E⊗e Jahn–Teller model with spin–orbit splitting: bounds on ⟨a†a⟩

A doublet (σz = ±1, σ₊ = σ₋† = |↑⟩⟨↓|) couples to the two circular components a and b of an untruncated vibration. In units of a's quantum,
H = a†a + b†b + σz + 0.4(aσ₊ + a†σ₋) + 0.4(b†σ₊ + bσ₋).
Enclose ⟨a†a⟩ in the lowest of the states that H connects to |0,0,↓⟩ (no quanta in a, none in b).

Bounds are rounded outwards (lower ones down, upper ones up), and pivots are rounded down. Widths come from the printed numbers.

aσ₊ annihilates |0,0,↓⟩, and b†σ₊ and a†σ₋ alternately generate |0,0,↓⟩, |0,1,↑⟩, |1,1,↓⟩, |1,2,↑⟩, |2,2,↓⟩, …. In this chain d(n) = ⟨n|H|n⟩ and β(n) = ⟨n−1|H|n⟩², counting sites from 0.
|j,j,↓⟩: d(2j) = j + j − 1 = 2j − 1, β(2j) = 0.16j.
|j,j+1,↑⟩: d(2j+1) = j + (j+1) + 1 = 2j + 2, β(2j+1) = 0.16(j+1).
Thus d = −1, 2, 1, 4, 3, 6, 5, 8, … and β = 0, 0.16, 0.16, 0.32, 0.32, 0.48, 0.48, 0.64, ….

The lowest state is a trial state for H + εa†a, whose lowest level therefore obeys E(ε) ≤ E(0) + ε⟨a†a⟩. So E(0) is needed from above, and E(±ε) from below. The state ψ = (200, −27, 5, −1) has Σψ² = 40755 and Σdψ² = −40000 + 1458 + 25 + 4 = −38513, and the links subtract 2(5400√0.16 + 135√0.16 + 5√0.32) ≥ 4433.6, so ⟨H⟩ ≤ (−38513 − 4433.6)/40755 ≤ −1.0537. Its own value of a†a, (25 + 1)/40755 ≈ 6.38e-4, is no bound.

For ε = 0.05, d(2j) = 2.05j − 1 and d(2j+1) = 2.05j + 2. For any weight q > 0, a link can lower the energy by at most qψ(n)² + (β/q)ψ(n−1)², by a completed square. So H ≥ diag R, with R(n) = d(n) − q(n) − β(n+1)/q(n+1) and q(0) = 0. The weights q(2j) = 1.6j and q(2j+1) = 1.6(j+1) give
R(2j) = 2.05j − 1 − 1.6j − 0.1 = 0.45j − 1.1,
R(2j+1) = 2.05j + 2 − 1.6(j+1) − 0.1 = 0.45j + 0.3.
Beyond site 3, R(n) ≥ R(4) = −0.2 ≥ x = −1.0539, so there the pivots of H − x, eliminated inwards by p(n) = d(n) − x − β(n+1)/p(n+1), are at least q(n). From q(4) = 3.2, rounding down:
p(3): 5.1039 − 0.32/3.2 → 5.0039
p(2): 2.1039 − 0.32/5.0039 → 2.0399
p(1): 3.0539 − 0.16/2.0399 → 2.9754
p(0): 0.0539 − 0.16/2.9754 → 0.0001
All are positive, so E(0.05) ≥ −1.0539.

For ε = −0.05, d(2j) = 1.95j − 1 and d(2j+1) = 1.95j + 2. The same q gives R(2j) = 0.35j − 1.1 and R(2j+1) = 0.35j + 0.3. Beyond site 3, R(n) ≥ R(4) = −0.4 ≥ x = −1.054, and from q(4) = 3.2:
p(3): 5.004 − 0.32/3.2 → 4.904
p(2): 2.004 − 0.32/4.904 → 1.9387
p(1): 3.054 − 0.16/1.9387 → 2.9714
p(0): 0.054 − 0.16/2.9714 → 0.0001
So E(−0.05) ≥ −1.054.

Hence ⟨a†a⟩ ≥ (−1.0539 + 1.0537)/0.05 = −0.004 (which is trivial) and ⟨a†a⟩ ≤ (−1.0537 + 1.054)/0.05 = 0.006. With more digits in the energies, and ⟨a†a⟩ ≈ 7.28e-4 as the scale:
last site kept | ε | lower | upper | width/⟨a†a⟩
1 | ±0.1 | −0.018 | 0.018 | 49
1 | ±0.01 | −0.18 | 0.18 | 495
1 | ±0.001 | −1.75 | 1.75 | 4808
3 | ±0.1 | 0.000682 | 0.000778 | 0.13
3 | ±0.01 | 0.00063 | 0.00083 | 0.27
3 | ±0.001 | −0.0002 | 0.0017 | 2.6
5 | ±0.1 | 0.000691 | 0.000769 | 0.11
5 | ±0.01 | 0.0007238 | 0.0007316 | 0.011
5 | ±0.001 | 0.0007271 | 0.0007284 | 0.0018

The curvature −E″(0) ≈ 7.6e-4 adds about 7.6e-4|ε| to the width at small ε, while errors in the energies are divided by |ε|. From the row with last site 5 and ε = ±0.001, 0.0007271 ≤ ⟨a†a⟩ ≤ 0.0007284.